A local average in the repulsive lattice gas on the stacked honeycomb lattice with two types of bond

The infinite stacked honeycomb lattice has sites A and B in each cell (x,y,z). With a bare letter meaning cell 0, the bonds of type 1 are the translates of A–A(0,0,1), A–B, A–B(−1,0,0) and B–B(0,0,1); those of type 2 are the translates of A–B(0,−1,0). Each site holds n = 0 or 1 particles. The Boltzmann weight has a factor (1/3)^(nᵢnⱼ) for each bond of type 1, (1/2)^(nᵢnⱼ) for each bond of type 2 and (1/2)^nᵢ for each site. Bound ⟨nᵢ⟩ on site B, averaged over the lattice's symmetries, in any periodic Gibbs state.

Bounds are rounded outwards (lower ones down, upper ones up), and the gaps between them come from the printed numbers.

Averaging over lattice symmetries keeps a state Gibbs. In a Gibbs state any finite set of free sites has Boltzmann probabilities given its boundary (the Dobrushin–Lanford–Ruelle equations), but the boundary's distribution is unknown. So any quantity's average lies between its least and greatest conditional mean, and terms that average to zero by symmetry may be added to it first. The tables give these conditional means, with one boundary state for each distinct row of means, and in each ⟨X⟩ is the wanted average.

Let site 0 = A be free, with the boundary 1 = A(0,0,1), 2 = A(0,0,−1), 3 = B, 4 = B(−1,0,0), 5 = B(0,−1,0). Take X = n₀, Y = (n₁ + n₂ + n₃ + n₄ + n₅)/5 and V = n₅. By symmetry ⟨X⟩ = ⟨Y⟩ and ⟨X⟩ = ⟨V⟩.
boundary | odds 0:1 | X | Y | V | X − (63/125)(X − Y) + (1/33)(X − V) | X − (4/13)(X − Y) + (1/17)(X − V)
00000 | 2:1 | 1/3 | 0 | 0 | 0.1754 | 0.250
00001 | 4:1 | 1/5 | 1/5 | 1 | 0.176 | 0.153
00010 | 6:1 | 1/7 | 1/5 | 0 | 0.176 | 0.169
00011 | 12:1 | 1/13 | 2/5 | 1 | 0.212 | 0.122
00110 | 18:1 | 1/19 | 2/5 | 0 | 0.229 | 0.163
00111 | 36:1 | 1/37 | 3/5 | 1 | 0.286 | 0.146
01110 | 54:1 | 1/55 | 3/5 | 0 | 0.312 | 0.198
01111 | 108:1 | 1/109 | 4/5 | 1 | 0.378 | 0.194
11110 | 162:1 | 1/163 | 4/5 | 0 | 0.406 | 0.251
11111 | 324:1 | 1/325 | 1 | 1 | 0.475 | 0.2512
X − (63/125)(X − Y) + (1/33)(X − V) is least at 00000, so ⟨X⟩ ≥ 0.1754. X − (4/13)(X − Y) + (1/17)(X − V) is greatest at 11111, so ⟨X⟩ ≤ 0.2512.

Let sites 0 = B(0,−1,0) and 1 = A be free, with the boundary 2 = A(0,−1,0), 3 = A(1,−1,0), 4 = B(0,−1,1), 5 = B(0,−1,−1), 6 = A(0,0,1), 7 = A(0,0,−1), 8 = B, 9 = B(−1,0,0). Take X = (n₀ + n₁)/2 and Y = (n₂ + n₃ + n₄ + n₅ + n₆ + n₇ + n₈ + n₉)/8. By symmetry ⟨X⟩ = ⟨Y⟩.
boundary | odds 00:01:10:11 | X | Y | X − (7/18)(X − Y) | X − (1/5)(X − Y)
00000000 | 8:4:4:1 | 5/17 | 0 | 0.180 | 4/17
00000001 | 24:4:12:1 | 9/41 | 1/8 | 0.183 | 0.201
00000011 | 72:4:36:1 | 21/113 | 1/4 | 0.211 | 0.199
00000111 | 216:4:108:1 | 57/329 | 3/8 | 0.252 | 0.214
00001111 | 648:4:324:1 | 165/977 | 1/2 | 0.298 | 0.235
00010001 | 72:12:12:1 | 13/97 | 1/4 | 139/776 | 0.157
00010011 | 216:12:36:1 | 5/53 | 3/8 | 0.203 | 0.150
00010111 | 648:12:108:1 | 61/769 | 1/2 | 0.243 | 0.163
00011111 | 1944:12:324:1 | 0.074 | 5/8 | 0.288 | 0.184
00110011 | 648:36:36:1 | 37/721 | 1/2 | 0.226 | 0.141
00110111 | 1944:36:108:1 | 73/2089 | 5/8 | 0.264 | 0.153
00111111 | 5832:36:324:1 | 0.0292 | 3/4 | 0.310 | 0.173
01110111 | 5832:108:108:1 | 0.018 | 3/4 | 0.303 | 0.164
01111111 | 17496:108:324:1 | 0.012 | 7/8 | 0.348 | 0.185
11111111 | 52488:324:324:1 | 0.006 | 1 | 0.393 | 0.205
X − (7/18)(X − Y) is least at 00010001, so ⟨X⟩ ≥ 139/776. X − (1/5)(X − Y) is greatest at 00000000, so ⟨X⟩ ≤ 4/17.

Using every such identity gives a linear program for the boundary states' probabilities. Each row below adds one set of free sites, which replaces any that it contains. Gaps are relative to |⟨nᵢ⟩|, which is 0.194 at the last row's midpoint.
region added | unknowns | ⟨nᵢ⟩ ≥ | ⟨nᵢ⟩ ≤ | gap | time
each single site | 18 | 0.175 | 0.251 | 39% | 0.02 s
B(0,−1,0), A | 58 | 0.180 | 0.235 | 28% | 0.01 s
A, A(0,0,1) | 146 | 0.184 | 0.207 | 12% | 0.04 s
B(−1,0,0), A | 234 | 0.185 | 0.201 | 8.2% | 0.09 s
B(0,−1,0), A, A(0,0,1) | 664 | 0.186 | 0.199 | 6.7% | 0.6 s
B(−1,0,0), A, A(0,0,1) | 1,600 | 0.1897 | 0.1977 | 4.1% | 6 s
B(0,−1,0), A, B(0,−1,1), A(0,0,1) | 1,616 | 0.1897 | 0.1977 | 4.1% | 4 s

In row 4, the range is [0.009, 0.281] from one region and its own symmetries alone, [0.180, 0.230] with identities between single sites and [0.185, 0.202] with those between pairs. The largest shifts, in total variation, that each neighbour alone can cause in a site's distribution sum to as much as 4×4/21 + 2/15 ≈ 0.895, so Dobrushin's criterion proves the Gibbs state unique. With the weight (1/3)^(nᵢnⱼ) changed to w^(nᵢnⱼ), row 4 gives [0.158, 0.187] at w = 1/8, [0.168, 0.191] at w = 1/5, [0.208, 0.217] at w = 1/2 and [0.233, 0.237] at w = 2/3.